Is Br₃⁻ linear or bent?

Let ρ be the departure of the Br–Br–Br angle of Br₃⁻ from 180°, in radians, and model the bend as motion in a whole plane with radius ρ. In cm⁻¹,

H = −0.185∇² + V, V = 11262ρ² − 2551ρ⁴ + 787ρ⁶.

V (with its sixth-order term set by hand, so that it rises far out) was fitted to MP2/def2-TZVPPD energies along a relaxed scan to ρ = 0.8 (rms error 5 cm⁻¹), and K = 0.185 comes from the mass-weighted length of that path's inner part; the rounded numbers define H. Its levels E(n, ℓ) have n radial nodes and angular momentum ℓ. Bound γ = 1 − 4[E(0,1) − E(0,0)]/[E(1,0) − E(0,0)], which is −1 for a harmonic linear molecule and +1 for a rigidly bent one. All claims are about this model, not about experiment.

Bounds, including derived ones, are rounded outwards (lower ones down, upper ones up). Slacks come from the printed numbers.

V is lowest at 180°, with harmonic quantum 2√(0.185·11262) = 91.29. Put t = ρ². The uncertainty relation in sector ℓ is ⟨−∇²⟩⟨t⟩ ≥ (ℓ + 1)², so a line under V(t) gives a bound. V exceeds its tangent at t = b by (−2551 + 1574b + 787t)(t − b)², which is nonnegative only for b ≥ 1.62. For ℓ = 0, b = 1.62072 gives −0.03 + 2√(0.185·9194.8039), so E(0,0) ≥ 82.4. For ℓ = 1, b = 1.62072 gives −0.03 + 4√(0.185·9194.8039), so E(0,1) ≥ 164. For ℓ = 2, b = 1.6208 gives −0.37 + 6√(0.185·9195.008), so E(0,2) ≥ 247.

From above, the radial function ρ^p exp(−kt) has ⟨tʲ⟩ = (p + 1)…(p + j)/(2k)ʲ and kinetic energy 2Kk(1 + ℓ²/p), or 2Kk at ℓ = 0. For ℓ = 0, p = 0 and k = 123 give kinetic energy 45.51000 and ⟨V⟩ = 45.78049 − 0.08431 + 0.00032, so E(0,0) ≤ 91.2065. For ℓ = 1, p = 1 and k = 123 give kinetic energy 91.02000 and ⟨V⟩ = 91.56098 − 0.25292 + 0.00127, so E(0,1) ≤ 182.3294. For ℓ = 2, p = 2 and k = 123 give kinetic energy 136.53000 and ⟨V⟩ = 137.34146 − 0.50585 + 0.00317, so E(0,2) ≤ 273.3688.

Barta's bound, the least local energy Hψ/ψ of a nodeless radial function, can follow the shape of V. The function exp(−106.68t)(1 + 1.62t)^(−10) has local energy

(90.9312 + 344.15t + 2715.31t² − 24.0532t³ − 4144.96t⁴ + 2065.4t⁵)/(1 + 1.62t)²,

which dips to 90.931 at t = 0 and 92.400 at t = 1.3. The table gives its minimum, checked by Sturm's theorem, and each bound's slack, which is its distance to the opposite bound in the last row of the final table, relative to the zero-point energy 91.21.

ℓ | Barta's function | bound | slack | slack of the tangent | slack from above
0 | exp(−106.68t)(1 + 1.62t)^(−10) | 90.93 | 0.30% | 9.7% | 8.9×10⁻⁵%
1 | ρ exp(−94.75t)(1 + 0.558t)^(−51) | 182.317 | 0.013% | 20% | 0.00016%
2 | ρ² exp(−96.8t)(1 + 0.611t)^(−43) | 273.22 | 0.16% | 29% | 0.00022%

E(1,0) has a node, so Barta's bound does not reach it. Write V = −360.672 + 9411.89ρ² + (124.8 + 787ρ²)(ρ² − 1.7)², and replace the square of R = ρ² − 1.7 by RPR ≤ R², where P projects on N states of the oscillator in front (and likewise for ρR, with ρ times those states), as Bazley and Fox do. That lowers every level and leaves a finite matrix. With Ritz values from above, in N + 2 states:

N | E(0,0) | E(0,1) | E(0,2) | E(1,0) | γ | time
1 | [−101, 92] | [−18, 183] | [65, 274] | [56, 274] | no bound | 10 ms
2 | [74, 92] | [157, 183] | [239, 274] | [91, 274] | no bound | 10 ms
3 | [91.206396, 91.206420] | [182.32916, 182.32926] | [273.36836, 273.36861] | [248, 274] | [−1.33, −0.99] | 10 ms
4 | [91.206419, 91.206420] | [182.32925, 182.32926] | [273.36860, 273.36861] | [273.28488, 273.28523] | [−1.00184, −1.00183] | 10 ms

So in this model Br₃⁻ is close to the linear limit. E(1,0) − E(0,2), which is zero for an oscillator, lies in [−0.08373, −0.08337].

Gaps and ratios use the printed bounds unless stated. Intermediate decimals and uncertified values are each rounded from full precision. The verdict uses the row N = 4.